Order of two Bloch levels at X in a tetragonal lattice with space group P4/nmm

A particle in the infinite continuum has H = −∇² + V, with

V = −0.3 C₁ + 0.3 C₂
C₁ = sin x sin z + sin y sin z
C₂ = sin x sin y cos z

The coordinates are the phases bᵢ·r of the cell's reciprocal basis, so ∇² = ∂x² + ∂y² + 1.5∂z², with energies in units of ħ²b₁²/2m. Reciprocal vectors G = (h, j, l) have integer entries, and |G|² = h² + j² + 1.5l².

At Bloch vector k = (1/2, 0, 0), sector A is even under (x, y, z) → (x, −y + π, z), and odd under (−x + π, y, z). Sector B is odd under (−x + π, y, z) and (x, −y + π, z). Bound their lowest levels, E_A and E_B, and Δ = E_B − E_A.

Bounds are rounded outwards (lower ones down, upper ones up), and each term in a sum's upper bound is rounded up. Percentages, and bounds on Δ for this V, come from the printed numbers.

Term by term V ≥ −(0.3×2 + 0.3×1) = −0.9, and subdividing the cell proves V ≥ v = −0.671.

Sector A has symmetrized waves of kinetic energy 0.25, 1.25, 1.75, …, of which nine are needed.

function | kinetic energy t | mean square
f₁ = cos(x/2) − sin(x/2) | 0.25 | 1
f₂ = cos(x/2 + z) − sin(x/2 − z) | 1.75 | 1
f₃ = sin(x/2 + z) − cos(x/2 − z) | 1.75 | 1
f₄ = sin(x/2 + z) sin y − cos(x/2 − z) sin y | 2.75 | 1/2
f₅ = cos(x/2 + z) sin y − sin(x/2 − z) sin y | 2.75 | 1/2
f₆ = cos(3x/2 + z) + sin(3x/2 − z) | 3.75 | 1
f₇ = sin(3x/2 + z) + cos(3x/2 − z) | 3.75 | 1
f₈ = sin(3x/2 + z) sin y + cos(3x/2 − z) sin y | 4.75 | 1/2
f₉ = cos(3x/2 + z) sin y + sin(3x/2 − z) sin y | 4.75 | 1/2

C₁f₁ = −(1/4) f₂ − (1/4) f₃ + (1/2) f₄ + (1/2) f₅ − (1/4) f₆ + (1/4) f₇
C₂f₁ = (1/4) f₄ − (1/4) f₅ + (1/4) f₈ + (1/4) f₉
Vf₁ = 0.075 f₂ + 0.075 f₃ − 0.075 f₄ − 0.225 f₅ + 0.075 f₆ − 0.075 f₇ + 0.075 f₈ + 0.075 f₉

So f₁ has energy θ = 0.25, and squared couplings (after normalization) w₂ = 0.075² = 0.005625, w₃ = 0.075² = 0.005625, w₄ = 0.075²/2 = 0.0028125, w₅ = 0.225²/2 = 0.0253125, w₆ = 0.075² = 0.005625, w₇ = 0.075² = 0.005625, w₈ = 0.075²/2 = 0.0028125 and w₉ = 0.075²/2 = 0.0028125. Orthogonal to f₁, H ≥ t + v ≥ 1.25 − 0.671 = 0.579. By the Schur complement, any E below 0.579 with Σ w/(t + v − E) ≤ θ − E is a lower bound. At E = 0.216 the sum is 0.01125/0.863 + 0.028125/1.863 + 0.01125/2.863 + 0.005625/3.863 ≤ 0.0131 + 0.0151 + 0.0040 + 0.0015 = 0.0337, and θ − E = 0.034, so E_A ≥ 0.216. Temple's inequality, with variance Σw = 0.05625 and the second level at least 0.579, gives 0.25 − 0.05625/0.329 ≥ 0.079. V averages 0 in f₅, so f₁ + u f₅ has energy (0.25 − 0.225 u + 1.375 u²)/(1 + 0.5 u²), and u = 0.09 gives E_A ≤ 0.240.

Sector B starts at t = 1.25, 2.75, 2.75, …, of which nine are needed.

function | t | mean square
g₁ = cos(x/2) cos y − sin(x/2) cos y | 1.25 | 1/2
g₂ = cos(x/2 + z) cos y − sin(x/2 − z) cos y | 2.75 | 1/2
g₃ = sin(x/2 + z) cos y − cos(x/2 − z) cos y | 2.75 | 1/2
g₄ = cos(3x/2 + z) cos y + sin(3x/2 − z) cos y | 4.75 | 1/2
g₅ = sin(3x/2 + z) cos y + cos(3x/2 − z) cos y | 4.75 | 1/2
g₆ = sin(x/2 + z) sin 2y − cos(x/2 − z) sin 2y | 5.75 | 1/2
g₇ = cos(x/2 + z) sin 2y − sin(x/2 − z) sin 2y | 5.75 | 1/2
g₈ = sin(3x/2 + z) sin 2y + cos(3x/2 − z) sin 2y | 7.75 | 1/2
g₉ = cos(3x/2 + z) sin 2y + sin(3x/2 − z) sin 2y | 7.75 | 1/2

C₁g₁ = −(1/4) g₂ − (1/4) g₃ − (1/4) g₄ + (1/4) g₅ + (1/4) g₆ + (1/4) g₇
C₂g₁ = (1/8) g₆ − (1/8) g₇ + (1/8) g₈ + (1/8) g₉
Vg₁ = 0.075 g₂ + 0.075 g₃ + 0.075 g₄ − 0.075 g₅ − 0.0375 g₆ − 0.1125 g₇ + 0.0375 g₈ + 0.0375 g₉

Here θ = 1.25, and w₂ = 0.075² = 0.005625, w₃ = 0.075² = 0.005625, w₄ = 0.075² = 0.005625, w₅ = 0.075² = 0.005625, w₆ = 0.0375² = 9/6400, w₇ = 0.1125² = 81/6400, w₈ = 0.0375² = 9/6400 and w₉ = 0.0375² = 9/6400. E must stay below 2.75 − 0.671 = 2.079. At E = 1.228 the sum is 0.01125/0.851 + 0.01125/2.851 + 0.0140625/3.851 + 0.0028125/5.851 ≤ 0.0133 + 0.0040 + 0.0037 + 0.0005 = 0.0215, and θ − E = 0.022, so E_B ≥ 1.228. Temple's inequality, with variance Σw = 0.039375, gives 1.25 − 0.039375/0.829 ≥ 1.202. V averages 0 in g₂, so g₁ + u g₂ has energy (1.25 + 0.15 u + 2.75 u²)/(1 + u²), and u = −0.05 gives E_B ≤ 1.247.

So far 0.988 ≤ Δ ≤ 1.031, which already puts A lower. Now let P project on a sector's n functions of least kinetic energy, listed above or not. Ritz's upper bound ignores the rest. Schur's lower bound keeps the couplings to them, but lowers V to −0.671 among them. Aronszajn's lowers W = V + 0.671 ≥ 0 to WP(PWP)⁻¹PW, and also bounds the second level, which Temple's inequality needs.

sector | n | Ritz (upper) | Schur | Aronszajn | Temple | (upper − best lower)/splitting | time
A | 1 | 0.250 | 0.216 | 0.218 | 0.079 | 3.2% | 4 ms
A | 4 | 0.243 | 0.221 | 0.222 | 0.194 | 2.1% | 4 ms
A | 10 | 0.2279 | 0.2263 | 0.2263 | 0.2213 | 0.16% | 5 ms
A | 22 | 0.226578 | 0.226554 | 0.226555 | 0.226377 | 0.0023% | 6 ms
A | 51 | 0.22655652 | 0.22655643 | 0.22655643 | 0.22655525 | 8.9×10⁻⁶% | 10 ms
B | 1 | 1.250 | 1.228 | 1.229 | 1.202 | 2.1% | 4 ms
B | 3 | 1.2426 | 1.2344 | 1.2345 | 1.2208 | 0.80% | 4 ms
B | 7 | 1.2394 | 1.2351 | 1.2351 | 1.2278 | 0.43% | 4 ms
B | 17 | 1.235736 | 1.235717 | 1.235717 | 1.235628 | 0.0019% | 6 ms

Hence 1.00916048 ≤ Δ ≤ 1.00917957, and A is lower. Among all the levels at this k (uncertified), E_A is shared by bands 1 and 2 and E_B is shared by bands 5 and 6.

First-order perturbation theory gives Δ = 1. Second order gives 0.25 − 0.01125/1.5 − 0.028125/2.5 − 0.01125/3.5 − 0.005625/4.5 ≈ 0.226786 for A, which is provably too high, by about 0.023% of |Δ|. For B it gives 1.25 − 0.01125/1.5 − 0.01125/3.5 − 0.0140625/4.5 − 0.0028125/6.5 ≈ 1.235728, which is inside the certified interval.

By Hellmann–Feynman, ⟨C⟩ is a level's slope in that term's amplitude. Every term has mean 0 in f₁ and g₁. The means in the converged states are uncertified, and the last column is proved.

term | mean in state A | in state B | Δ without the term
C₁ | 0.13 | 0.09 | [1.00, 1.01]
C₂ | −0.02 | −0.01 | [1.00, 1.01]